Free energy of a spin-3/2 Heisenberg cluster of six sites

Quantum spins a, b, c, d, e, f of size 3/2 have H = ΣJ S·S′ = −a·c + a·e + a·f + b·e + b·f + c·e + c·f + d·e + d·f. With ħ and Boltzmann's constant 1, bound F = −T ln Z at T = 4.

Bounds are rounded outwards (lower ones down, upper ones up), and the gaps between them come from the printed numbers.

There are 4⁶ = 4096 states. With X = S(S + 1) = 15/4, the means mₙ of Hⁿ over them are m₁ = 0, m₂ = ΣJ²XX′/3 = ((15/4)² + 8×(15/4)²)/3 = 675/16 and, with two triangles, ace and acf, m₃ = (2/3)ΣΠ(JX) − ΣJ³XX′/6 = (2/3)(−2×3375/64) − (1575/16)/6 = −2775/32. Exact integer traces give the next ones as 1510245/256, −9159075/256, 5621176935/4096.

Adding angular momenta, −a·c ≥ −9/4, e·(a + b + c + d) ≥ −21/2 and f·(a + b + c + d) ≥ −21/2, so H ≥ −93/4. Likewise −a·c ≤ 15/4, e·(a + b + c + d) ≤ 9 and f·(a + b + c + d) ≤ 9, so H ≤ 87/4.

Z/4096 is the mean over the spectrum of φ(x) = exp(−(1/4)x), whose derivatives alternate in sign. A Gauss, Radau or Lobatto rule replaces the spectrum by a few weighted nodes with the same first K moments. It fixes none, one or both of those two ends as nodes, and the others are the roots of an orthogonal polynomial. By Hermite's remainder it overestimates Z if it has a node at −93/4, and otherwise underestimates it.
K = 2: Radau gives (75/1036) φ(−93/4) + (961/1036) φ(225/124) ≈ 24.21 + 0.59, so F ≥ −46.115.
   Radau gives (841/916) φ(−225/116) + (75/916) φ(87/4) ≈ 1.491 + 0.0004, so F ≤ −34.869.
K = 3: Lobatto gives 0.041284 φ(−93/4) + 0.9167 φ(125/2472) + 0.04200 φ(87/4) ≈ 13.8076 + 0.9052 + 0.0002, so F ≥ −44.026.
   Gauss, from the roots of 144x² + 296x − 6075, gives 0.421854 φ(−7.60378) + 0.57815 φ(5.5482) ≈ 2.82314 + 0.14443, so F ≤ −37.622.
K = 4: Radau, from the roots of 432560x² − 1196088x − 14464925, gives 0.0153081 φ(−93/4) + 0.57690 φ(−4.5632) + 0.4078 φ(7.328) ≈ 5.1199 + 1.8053 + 0.0653, so F ≥ −41.050.
   Radau, from the roots of 456560x² + 2889192x − 15477425, gives 0.28108 φ(−9.7907) + 0.70455 φ(3.4625) + 0.014368 φ(87/4) ≈ 3.250 + 0.296 + 6×10⁻⁵, so F ≤ −38.334.
K = 5: Lobatto, from the roots of x² + 1.138x − 33.64, gives 0.01039 φ(−93/4) + 0.4366 φ(−6.397) + 0.5453 φ(5.259) + 0.007664 φ(87/4) ≈ 3.475 + 2.161 + 0.146 + 3×10⁻⁵, so F ≥ −40.291.
   Gauss, from the roots of x³ + 5.072535x² − 129.4106x − 127.2788, gives 0.109465 φ(−13.7885) + 0.66847 φ(−0.95453) + 0.2221 φ(9.670) ≈ 3.4383 + 0.8486 + 0.0198, so F ≤ −39.111.
K = 6: Radau, from the roots of x³ − 2.145579x² − 109.4515x + 114.0969, gives 0.0057041 φ(−93/4) + 0.21081 φ(−9.9744) + 0.64158 φ(1.0316) + 0.14191 φ(11.088) ≈ 1.908 + 2.552 + 0.496 + 0.009, so F ≥ −39.681.
   Radau, from the roots of x³ + 10.5008x² − 95.0599x − 311.296, gives 0.0712678 φ(−15.3682) + 0.58306 φ(−2.683) + 0.34218 φ(7.550) + 0.0034933 φ(87/4) ≈ 3.323 + 1.140 + 0.052 + 2×10⁻⁵, so F ≤ −39.300.

Twenty traces took 12 s. Gaps are relative to −T ln 4096 − F, which is 6.23 at the last row's midpoint, and some odd K are skipped.
K | F ≥ | F ≤ | gap
6 | −39.681 | −39.300 | 6.1%
7 | −39.574 | −39.449 | 2.0%
8 | −39.513 | −39.478 | 0.56%
9 | −39.5039 | −39.4955 | 0.13%
10 | −39.5000 | −39.4979 | 0.034%
12 | −39.499323 | −39.499247 | 0.0012%
14 | −39.4993030 | −39.4993009 | 3.4×10⁻⁵%
For the lower bound at K = 6, the bond-by-bond floor −129/4 gives −40.248.

The susceptibility has χT = tr M²e^(−H/T)/Z, with M = ΣSᶻ. The same rules bound that trace, on the spectrum weighted by M², and it is divided by the opposite bound on Z. The mean of M² over all states is ΣX/3 = 15/2, that of M²H is (2/9)ΣJXX′ = 175/8, and higher powers of H give 12675/32, 283795/128, 27991575/512, 587086135/2048. With K = 12:
T | F ≥ | F ≤ | χT ≥ | χT ≤
16 | −134.465 | −134.464 | 6.283 | 6.284
8 | −69.440 | −69.439 | 5.347 | 5.348
4 | −39.500 | −39.499 | 4.229 | 4.230
2 | −28.50 | −28.46 | 3.74 | 3.85
1 | −25.36 | −25.05 | 2.74 | 5.30